Jaynes–Cummings–Hubbard model on the two-sublattice bcc lattice at filling 1

Each site of the infinite two-sublattice bcc lattice (A sites at the corners of cubes and B sites at their centres) holds any number of photons a, and one two-level atom with lowering operator σ, so that n = a†a + σ†σ counts excitations. An A site (1/2 of all) has 8 neighbours, and a B site has 8 neighbours.
H = −Σ_⟨ij⟩ K_ij + Σ u_i, with K_ij = a_i†a_j + h.c. and u = −60(a†σ + σ†a), to which B sites add 8n.
Bound e, the lowest energy per site at mean density ⟨n⟩ = 1.

Bounds and percentage ranges are rounded outwards (lower ends down, upper ends up). Gaps and other percentages come from the printed numbers.

Anderson's bound writes H as a sum of overlapping cluster Hamiltonians h, each at least its lowest level. A chemical potential handles the density: replacing u by v = u + 33n shifts e by 33. Each h conserves N = Σ n, so small N can be diagonalized (levels at or near the minimum are rounded down, to certified floors). For the tail of large N, h is bounded by a sum of one-site floors, since ±K_ij ≤ n_i + n_j, and a tangent to the lower polariton, −60√n, gives u ≥ −45 − 20n before the shift on B.
A bond, from A to B, has h = −K₁₂ + (1/8)v₁ + (1/8)v₂. For N = 0…5 the lowest levels are 0, −3.598, −6.08, −5.992, −5.34, −4.336, and none is below −3.083 from there to N = 8. For whole n the floor is 0.625n − 5.625 ≥ 0.6n − 5.625 on A and 1.625n − 5.625 ≥ 0.6n − 5.625 on B, so h ≥ 0.6N − 11.25, which is at least −5.85 from N = 9 on. So e ≥ −33 + 4 × (−6.08) ≥ −57.320.

Trial states bound e from above. The best Gutzwiller product of one-site states that was found has n = 1. On-site energy −56 and hopping 0 give e ≤ −56.000. Products of clusters of 2 sites, holding 1/8 of the bonds, give −56.021. Those of 4 sites, holding 1/4 of the bonds, give −56.044. A pair gas starts from n = 1 everywhere, each site in its lowest state, with energy −56. Exciting a bond to the normalized first-order correction to its two sites costs Δ = 31.81, with matrix element τ = 1.182. Let ψ be the square root of a distribution that excites disjoint bonds with weight y² each, y = 0.036. As ψ ≥ 0 and no off-diagonal element of H is positive, other hops can be dropped, and a bond that is excited with probability w adds at most w(Δ − 2τ/y). The monomer–dimer recursion gives w ≥ 0.001271. With 4 bonds per site that adds at most −0.172, so e ≤ −56.172.

In the table, a cluster's bonds first have equal weights within a class, each with its share of its ends. Then each u, n and bond gets its own weight. The chemical potential is optimized for every entry. Sectors up to the listed N are certified one by one, on symmetric states, which hold the lowest level by Perron–Frobenius. An asterisk means that the tail's floor is reached, so a higher N could do better. Gaps from the reweighted bounds to −56.172 are relative to T = 0.334, the size of the retained hopping energy in the pair gas.
clusters | sites | N ≤ | states in the largest sector | e ≥ (equal) | e ≥ (reweighted) | gap | seconds
bonds | 2 | 18 | 72 | −57.320 | −57.320 | 344% | 0.2
pairs of adjacent bonds | 3, 3 | 30 | 1831 | −56.952 | −56.854* | 204% | 4
4-rings | 4, 4, 4 | 18 | 4246 | −56.756 | −56.756 | 175% | 2

For the 4-rings, leaving the weights of n, of u or of the bonds unoptimized gives −56.756, −56.756 or −56.756. With all weights free, also making equivalent sites agree on every P(n) up to n = 4 adds nothing visible. Thus −56.756 ≤ e ≤ −56.172, and the Gutzwiller bound is too high by 51% to 227% of T.

With the hopping scaled by s, using reweighted bonds:
s | e ≥ | Gutzwiller e ≤
1/4 | −56.088 | −56.000
1/2 | −56.346 | −56.000
3/4 | −56.762 | −56.000
5/4 | −58.001 | −56.055
3/2 | −58.786 | −56.449
2 | −60.610 | −57.914
As e is concave in s, the true hopping energy at s = 1 is at least (−60.61 + 56.172)/1 = −4.438 and at most (−56.172 + 56.088)/0.75 = −0.112.